Pairing of 18 active electrons in levels of a periodic 3×3×3 tight-binding lattice: quasi-spin bounds

The model keeps four levels at ε = 0, 3, 6, 9 (in model units), with room for Ω = 1, 6, 12, 8 time-reversed pairs. All 18 electrons are paired (seniority 0). With p_j pairs in level j, and S₊ = Σ S_j₊ creating a pair in any state,
H = 6 p₂ + 12 p₃ + 18 p₄ − G S₊S₋, G = 0.3.
Bound the lowest energy E in this sector.

Bounds are rounded outwards (lower ones down, upper ones up), and the terms that go into them to the safe side. Gaps come from the printed numbers, unless stated otherwise.

The levels are quasi-spins 1/2, 3, 6, 4, with S_j₊S_j₋ = p_j(Ω_j − p_j + 1). The Fermi sea p = (1, 6, 2, 0) gives E ≤ 60 − 0.3·(1·1 + 6·1 + 2·11) = 51.3. The total quasi-spin is ≤ 27/2, so its Casimir gives S₊S₋ ≤ 9·19 = 171 and E ≥ 60 − 0.3·171 = 8.7. The state φ that attains 171 fills each level to 1/3, and has energy (1/3)·324 − 51.3 ≤ 56.70.

Schur complement. The state φ draws 9 of 27 places without replacement, so its energy variance is (9·18/26)·[4536/27 − (324/27)²] ≤ 149.539. Orthogonal to φ the quasi-spin is ≤ 25/2, so S₊S₋ ≤ 8·18 and H ≥ 60 − 0.3·144 = 16.8. The lower root of (56.7 − E)(16.8 − E) = 149.539 gives E ≥ 13.35.

Cauchy–Schwarz. With weights w = 0.08, 0.27, 0.43, 0.22 of sum 1, S₊S₋ ≤ Σ S_j₊S_j₋/w_j, so H ≥ Σ f_j(p_j) with convex f_j:
f₁ = −(0.3/0.08) p(2 − p), increments −3.75
f₂ = 6 p − (0.3/0.27) p(7 − p), increments −0.67, 1.56, 3.78, 6.00, 8.22, 10.44
f₃ = 12 p − (0.3/0.43) p(13 − p), increments 3.63, 5.02, 6.42, 7.81, …, 18.98
f₄ = 18 p − (0.3/0.22) p(9 − p), increments 7.09, 9.82, 12.55, 15.27, 18.00, 20.73, 23.45, 26.18
The 9 smallest increments end at 7.09 (next: 7.81) and give p = (1, 4, 3, 1), so E ≥ −3.75 + 10.666 + 15.069 + 7.09 ≥ 29.07.

Two-level pieces. Write H as a sum of three pieces, each with one step of the spectrum and a share of G, so that E is at least the sum of their minima. With q pairs above level k, a piece is tridiagonal in q, for two quasi-spins that Perron–Frobenius makes maximal.
k | piece | quasi-spins | q | lowest ≥
1 | 6 q − 0.003 S₊S₋ | 1/2, 13 | 8 to 9 | 47.540
2 | 6 q − 0.201 S₊S₋ | 7/2, 10 | 2 to 9 | −3.306
3 | 6 q − 0.096 S₊S₋ | 19/2, 4 | 0 to 8 | −10.775
Piece 1 has diagonal (47.541, 53.514) and off-diagonal −0.003·(√162). Shifted by −47.540, its pivots are 0.00100, 4.5 > 0.
Piece 2 has diagonal (2.955, 4.734, 7.317, 10.704, 14.895, 19.89, 25.689, 32.292) and off-diagonal −0.201·(√378, √816, √1200, √1440, √1470, √1248, √756). Shifted by 3.306, its pivots are 6.26, 5.60, 4.74, 3.78, 2.79, 1.91, 2.63, 24 > 0.
Summing all three, E ≥ 33.45.

Barta. No off-diagonal element of H is positive, so E is at least the least local energy Hψ/ψ of any ψ > 0. With the amplitude Π x_j^p_j on each placement of the 9 pairs, Hψ/ψ = Σ 2ε_j p_j − G[9 + (Σ p_j/x_j)(Σ (Ω_j − p_j) x_j)]. For x = 1, 0.66, 0.28, 0.18, the five lowest of the 90 fillings p and the highest are
(1, 6, 2, 0): 60 − 0.3·(9 + 17.234·4.24) ≥ 35.37
(1, 0, 8, 0): 96 − 0.3·(9 + 29.572·6.52) ≥ 35.45
(0, 0, 9, 0): 108 − 0.3·(9 + 32.143·7.24) ≥ 35.48
(0, 0, 8, 1): 114 − 0.3·(9 + 34.127·7.34) ≥ 36.15
(1, 5, 3, 0): 66 − 0.3·(9 + 19.291·4.62) ≥ 36.56
(0, 4, 0, 5): 114 − 0.3·(9 + 33.839·6.22) ≥ 48.15
So E ≥ 35.37.

The projected BCS state (S₁₊ + 0.52 S₂₊ + 0.21 S₃₊ + 0.11 S₄₊)⁹|0⟩/9! has a squared norm of about 0.000997, the t⁹ coefficient of (1 + t) (1 + 0.2704 t)⁶ (1 + 0.0441 t)¹² (1 + 0.0121 t)⁸. It has ⟨p⟩ ≈ 0.904, 4.25, 3.16, 0.688 and, from unrounded values, Σ 2ε_j⟨p_j⟩ ≤ 75.7845 and ⟨S₊S₋⟩ ≥ 121.9998, so E ≤ 75.7845 − 0.3·121.9998 ≤ 39.185. Barta's least and greatest local energies Hψ/ψ for a converged ψ > 0 (90 components, 20 ms) give 39.149 ≤ E ≤ 39.150, with ⟨p⟩ ≈ 0.905, 4.26, 3.16, 0.675. That upper bound is a gain of 12.15 on the sea, of which this projected state misses 0.29%.

The column G = 0.3 gives the gap from each lower bound above to 39.150, as a share of that gain. The other two use their own gains, and retuned, unrounded bounds.
method | G = 0.075 | G = 0.3 | G = 1.2 | time
Casimir | 2308% | 251% | 34% | <1 ms
Schur | 2540% | 212% | 14% | <1 ms
Cauchy–Schwarz | 544% | 83% | 27% | 80 ms
two-level pieces | 281% | 47% | 2.8% | 30 ms
Barta | 211% | 31% | 1.2% | 30 ms